Four strictly correlated electrons in a row of three Gaussian dots

On a continuous line, the density ρ is a sum of normalized peaks, with weights 1 for exp(−x²), 2 for exp(−(x − 4)²) and 1 for exp(−0.5(x − 7)²). Pairs at distance d repel with w = 1/d − 1/√(d² + 16). V is the least mean repulsion of any plan, a joint distribution of the four positions with density ρ.

Bounds on the repulsion are rounded outwards (lower ones down, upper ones up), but the terms of a sum to the nearest. Gaps come from the printed numbers.

Let N(x) be the mean number to the left of x. For falling, convex w, Seidl's plan is optimal (Colombo, De Pascale and Di Marino): draw t uniformly from (0, 1), and put the electrons where N(x) = t, t + 1, t + 2 and t + 3. It keeps the count in every interval as steady as whole numbers allow. Here the electrons' territories meet at x = 1.92, 4.00 and 5.37.

To bound its energy, cut t into K equal slices. Since w is convex, a pair's mean repulsion in a slice is at least w at its mean distance (Jensen), and at most the chord of w there, drawn across all distances that the positions' ranges allow (w at the least, if they are unbounded). For K = 5, with the chords from unrounded positions:
t | ranges of the positions | mean positions | repulsion ≥ | ≤
0 to 0.2 | −∞ to −0.60, 1.92 to 3.09, 4.00 to 4.18, 5.37 to 6.17 | −0.99, 2.77, 4.09, 5.78 | 0.0838 + 0.0422 + 0.0205 + 0.5202 + 0.1325 + 0.3614 ≥ 1.160 | 1.512
0.2 to 0.4 | −0.60 to −0.18, 3.09 to 3.40, 4.18 to 4.37, 6.17 to 6.75 | −0.376, 3.261, 4.270, 6.470 | 0.0900 + 0.0521 + 0.0200 + 0.7487 + 0.1166 + 0.2355 ≥ 1.262 | 1.351
0.4 to 0.6 | −0.18 to 0.18, 3.40 to 3.63, 4.37 to 4.59, 6.75 to 7.25 | 0.0000, 3.5208, 4.4723, 7.0001 | 0.09637 + 0.05694 + 0.01882 + 0.80776 + 0.09879 + 0.18426 ≥ 1.262 | 1.337
0.6 to 0.8 | 0.18 to 0.60, 3.63 to 3.82, 4.59 to 4.87, 7.25 to 7.84 | 0.376, 3.726, 4.720, 7.532 | 0.1068 + 0.0609 + 0.0178 + 0.7634 + 0.0816 + 0.1511 ≥ 1.181 | 1.258
0.8 to 1 | 0.60 to 1.92, 3.82 to 4.00, 4.87 to 5.37, 7.84 to ∞ | 0.983, 3.910, 5.093, 8.400 | 0.1399 + 0.0689 + 0.0162 + 0.6056 + 0.0564 + 0.1097 ≥ 0.996 | 1.226

Averaging over the slices, with the last upper bound standing for V in gap/V:
K | V ≥ | V ≤ | gap/V | time
1 | 1.12 | no bound | – | 0.01 s
2 | 1.14 | 2.23 | 92% | 0.02 s
5 | 1.1722 | 1.3368 | 14% | 0.04 s
20 | 1.1806 | 1.1939 | 1.1% | 0.1 s
100 | 1.18152 | 1.18235 | 0.070% | 0.6 s
500 | 1.181578 | 1.181647 | 0.0058% | 3 s

The dual certificate is the Kantorovich potential u, whose slope at x is the leftward force from the other electrons when one is at x. With u(−∞) = 0, uncertified and from unrounded positions:
x | ρ | N(x) | the others | u′ | u
−1 | 0.21 | 0.079 | 2.8, 4.1, 5.7 | 0.08 | 0.19
0 | 0.56 | 0.500 | 3.5, 4.5, 7.0 | 0.09 | 0.27
1 | 0.21 | 0.921 | 3.9, 5.1, 8.4 | 0.14 | 0.38
2 | 0.031 | 1.002 | −2.0, 4.0, 5.4 | 0.25 | 0.58
3 | 0.42 | 1.157 | −0.7, 4.1, 6.0 | 0.79 | 1.05
4 | 1.1 | 2.001 | −2.1, 2.0, 5.4 | 0.28 | 1.98
5 | 0.47 | 2.865 | 0.8, 3.9, 8.1 | −0.74 | 1.20
6 | 0.26 | 3.154 | −0.7, 3.0, 4.1 | −0.36 | 0.68
7 | 0.40 | 3.500 | 0.0, 3.5, 4.5 | −0.20 | 0.41
8 | 0.24 | 3.841 | 0.7, 3.9, 5.0 | −0.13 | 0.25
9 | 0.054 | 3.977 | 1.4, 4.0, 5.3 | −0.08 | 0.15

Moving the peaks, with their shapes fixed (K = 200):
centres | V ≥ | V ≤
0, 2, 3.5 | 2.43475 | 2.43526
0, 3, 5.25 | 1.59051 | 1.59085
0, 6, 10.5 | 0.86582 | 0.86619
0, 8, 14 | 0.76400 | 0.76446